Metropolis dynamics of a binary source with two bits of memory

A doubly infinite stationary sequence of bits continues with a 1 after 00, 01, 10 and 11 with probabilities 2/3, 1/3, 3/4 and 3/4. Each site flips at the rate min(1, new probability/old probability). Bound the generator's gap Δ in equilibrium.

All bounds are rounded outwards (lower ones down, upper ones up), and the certificate's g − Σa is rounded down. The percentage width comes from the printed bounds, as does the percentage after “at least”, which is rounded down.

Minus the generator is H = Σhᵢ, where hᵢ flips site i (the dot), and is a projector times the sum g of its two rates:
context | 0 → 1 | 1 → 0 | g
00·00 | 1 | 1/3 | 4/3
00·01 10·00 | 1 | 2/9 | 11/9
00·10 01·00 | 3/8 | 1 | 11/8
00·11 11·00 | 1 | 4/9 | 13/9
01·01 10·10 | 9/16 | 1 | 25/16
01·10 | 3/16 | 1 | 19/16
01·11 11·10 | 1 | 8/9 | 17/9
10·01 11·11 | 1 | 4/27 | 31/27
10·11 11·01 | 1 | 8/27 | 35/27

Path coupling gives Δ ≥ κ if a one-site difference between two copies always heals faster, by κ, than it spreads. It spreads to a neighbour at the difference of that neighbour's two flip rates. The worst contexts, one for each net rate:
context | healing rate | spreading rates at offsets −2,−1,1,2 | net
1011·1111 | 31/27 | 19/27, 1/9, 4/27, 20/27 | −5/9
0010·1010 | 25/16 | 1/9, 7/16, 7/9, 13/16 | −83/144
0001·1010 | 19/16 | 5/8, 2/9, 4/27, 13/16 | −67/108
1111·1111 | 31/27 | 20/27, 4/27, 4/27, 20/27 | −17/27
0101·1010 | 19/16 | 13/16, 4/27, 4/27, 13/16 | −317/432
So it fails.

On 2 free sites (in parentheses) between fixed ones, the slowest blocks of H are
00(00,01,10,11)00: [[48,−24,−24,0], [−8,17,0,−9], [−8,0,17,−9], [0,−24,−24,48]]/24, eigenvalues 0, 17/24, 2, 65/24
00(00,01,10,11)01 (and 1 more with this spectrum): [[288,−144,−144,0], [−32,86,0,−54], [−48,0,129,−81], [0,−144,−144,288]]/144, characteristic polynomial x(x − 2)(3456x² − 12072x + 7009), eigenvalues 0, 0.735, 2, 2.76
01(00,01,10,11)01 (and 1 more with this spectrum): [[594,−432,−162,0], [−64,145,0,−81], [−432,0,864,−432], [0,−432,−128,560]]/432, characteristic polynomial x(432x − 577)(216x² − 793x + 601), eigenvalues 0, 1.07, 577/432, 2.60
10(00,01,10,11)01: [[288,−144,−144,0], [−32,113,0,−81], [−32,0,113,−81], [0,−144,−144,288]]/144, eigenvalues 0, 113/144, 2, 401/144
11(00,01,10,11)11: [[54,−27,−27,0], [−8,35,0,−27], [−8,0,35,−27], [0,−4,−4,8]]/27, characteristic polynomial x(27x − 35)(729x² − 2619x + 1954), eigenvalues 0, (97 − 3√177)/54, 35/27, (97 + 3√177)/54

On 3 free sites, the slowest blocks of H are
00(000,001,010,011,100,101,110,111)00: [[432,−144,−144,0,−144,0,0,0], [−48,246,0,−54,0,−144,0,0], [−48,0,156,−54,0,0,−54,0], [0,−144,−144,432,0,0,0,−144], [−48,0,0,0,246,−144,−54,0], [0,−32,0,0,−32,91,0,−27], [0,0,−144,0,−144,0,432,−144], [0,0,0,−64,0,−144,−64,272]]/144, eigenvalues 0, 0.626, (113 − 5√73)/48, 1.56, 1.77, …
00(000,001,010,011,100,101,110,111)01 (and 1 more with this spectrum): [[1296,−432,−432,0,−432,0,0,0], [−96,690,0,−162,0,−432,0,0], [−144,0,549,−243,0,0,−162,0], [0,−432,−432,1296,0,0,0,−432], [−144,0,0,0,738,−432,−162,0], [0,−96,0,0,−64,241,0,−81], [0,0,−432,0,−432,0,1296,−432], [0,0,0,−192,0,−432,−128,752]]/432, eigenvalues 0, 0.666, 1.41, 1.51, 1.78, …

A short certificate, checked exactly, is M = 0.5{h₁,h₂} + 0.5{h₂,h₃} + {h₁,h₃} + ΣᵢΣ_P aᵢ(P) g(P) Pᵢ ≥ 0, where h = Σg(P) P, with one projector P for each context:
context | g | a₁, a₂, a₃ | g − Σa
00·00 | 4/3 | 0.2, 0.6, 0.22 | 0.313
00·01 | 11/9 | 0.4, 0.3, 0.21 | 0.312
00·10 | 11/8 | 0.72, 0.5, −0.16 | 0.315
00·11 | 13/9 | 0.8, 0.4, −0.07 | 0.314
01·00 | 11/8 | −0.15, 0.5, 0.71 | 0.315
01·01 | 25/16 | 0.05, 0.4, 0.8 | 0.3125
01·10 | 19/16 | 0.45, −0.07, 0.49 | 0.3175
01·11 | 17/9 | 0.9, 0, 0.67 | 0.318
10·00 | 11/9 | 0.2, 0.3, 0.41 | 0.312
10·01 | 31/27 | 0.45, 0, 0.38 | 0.318
10·10 | 25/16 | 0.75, 0.45, 0.05 | 0.3125
10·11 | 35/27 | 0.6, 0.3, 0.08 | 0.316
11·00 | 13/9 | −0.05, 0.35, 0.83 | 0.314
11·01 | 35/27 | 0.2, 0.3, 0.48 | 0.316
11·10 | 17/9 | 0.7, −0.02, 0.89 | 0.318
11·11 | 31/27 | 0.4, −0.05, 0.48 | 0.318
The anticommutators have total weight 1 at each distance up to 2, as in H², and farther terms commute and have products ≥ 0. So the translates of M add up to at most H² − 0.312H, and Δ ≥ 0.312.

The transfer matrix on 00, 01, 10, 11 is [[4,8,0,0], [0,0,8,4], [3,9,0,0], [0,0,3,9]]/12. From (x − 1)(144x³ − 12x² − 48x + 5) = 0 its top eigenvalue is 1, with left vector (9, 24, 24, 32) and right (1, 1, 1, 1). So P(000) = 3/89, P(001) = 6/89, P(010) = 16/89, P(011) = 8/89, P(100) = 6/89, P(101) = 18/89, P(110) = 8/89, P(111) = 24/89.

Upper bounds. A test function Σₓe^(ikx)uₓ gives Δ ≤ f/S, its Dirichlet form over its variance, per site. Below, [w] is 1 where the string w occurs and 0 elsewhere. For u = [0] at k = π, f sums probability × rate × |change|² over one direction of each move that contributes: 0(1→0)10 2/89 × 1 × 1; 00(1→0)00 1/89 × 1/3 × 1; 00(1→0)01 3/89 × 2/9 × 1; 00(1→0)11 3/178 × 4/9 × 1; 10(1→0)00 3/89 × 2/9 × 1; 10(1→0)01 9/89 × 4/27 × 1; 10(1→0)11 9/178 × 8/27 × 1; 01(1→0)0 2/89 × 1 × 1; 01(1→0)10 3/178 × 1 × 1; 01(1→0)11 9/178 × 8/9 × 1; 11(1→0)00 3/178 × 4/9 × 1; 11(1→0)01 9/178 × 8/27 × 1; 11(1→0)10 9/178 × 8/9 × 1; 11(1→0)11 27/178 × 4/27 × 1. S is the Fourier sum of the covariances at all distances. The best few distinct bounds from each length of string, with k the best multiple of π/2 or π/3 for each u:
u | mean | covariance at distance 0, 1, … | k | S | f | Δ ≤
[0] | 33/89 | 1848/7921, −288/7921, 602/7921 | π | 5304/9167 | 45/178 | 0.437
[01] | 24/89 | 1560/7921, −576/7921, 492/7921 | π | 5592/9167 | 61/178 | 0.562
[11] | 32/89 | 1824/7921, 1112/7921, 578/7921 | 0 | 0.85696 | 54/89 | 0.709
[010] | 16/89 | 1168/7921, −256/7921, 456/7921 | π | 3888/9167 | 21/89 | 0.557
[101] | 18/89 | 1278/7921, −324/7921, 477/7921 | π | 4662/9167 | 143/534 | 0.527
[0101] | 12/89 | 924/7921, −144/7921, 390/7921, −144/7921 | π | 3252/9167 | 175/712 | 0.693
Optimizing u on 3, 4, 5, 7, 9 sites (4, 8, 16, 64, 256 parameters, 0.5 s) gives Δ ≤ 0.435, 0.435, 0.430, 0.429, 0.429 at k = π.

Lower bounds. Let εₘ be the least nonzero level of m consecutive terms with the worst fixed boundary. Terms more than 2 apart commute, so their products are ≥ 0, and ‖h‖ ≤ 17/9. Squaring the block and adding its translates, as Knabe did, then gives Δ ≥ (mεₘ − 2² × 17/9)/(m − 2), which no length below makes positive. More flexibly, a semidefinite program makes Σᵢⱼhᵢhⱼ/(m − |i − j|) − γΣhᵢ/m + Y⊗1 − 1⊗Y ≥ 0 on the block, where Y acts on the excited states of m − 1 terms, within each class of strings that they connect. Over all translates Y cancels and only distant products are missing, so H² ≥ γH and Δ ≥ γ.
m | largest matrix | εₘ ≥ | that boundary | unknowns in Y | γ | seconds
3 | 8 | 0.6262 | 00…00 | 96 | 0.372 | 0.1
4 | 16 | 0.5402 | 00…00 | 448 | 0.382 | 0.1
5 | 32 | 0.5147 | 00…00 | 1920 | 0.414 | 2
6 | 64 | 0.4917 | 00…00 | – | not run | 0.03
7 | 128 | 0.4784 | 00…00 | – | not run | 0.09
8 | 256 | 0.4700 | 00…00 | – | not run | 0.4

What mattered at m = 5. Each version of that inequality is limited by a worst block state (uncertified), whose products at distance 0, 1, … add up to about the best γ, in units of its energy. With Y = 0 it has 16, 20, 28, 20, 16% of its energy on successive terms, whereas Y forces equal shares.
version | % of its energy in the leading contexts | products by distance | γ
Y = 0 | 01·10: 13.0, 00·10: 12.4, 01·00: 12.4, 00·00: 10.0, the rest: 52.2 | 1.394, −0.516, −0.772, 0.002, 0.004 | 0.112
no products beyond distance 2 | 01·10: 21, 01·11: 12, 11·10: 12, 11·11: 8, the rest: 47 | 1.434, −0.244, −0.806 | 0.383
full | 01·10: 16.1, 01·11: 13.5, 11·10: 13.5, 11·11: 8.8, the rest: 48.1 | 1.459, −0.237, −0.824, 0.003, 0.014 | 0.414

So 0.414 ≤ Δ ≤ 0.429, a width of 3.5% of the upper bound. The level ε₈ exceeds Δ by at least 9.5%.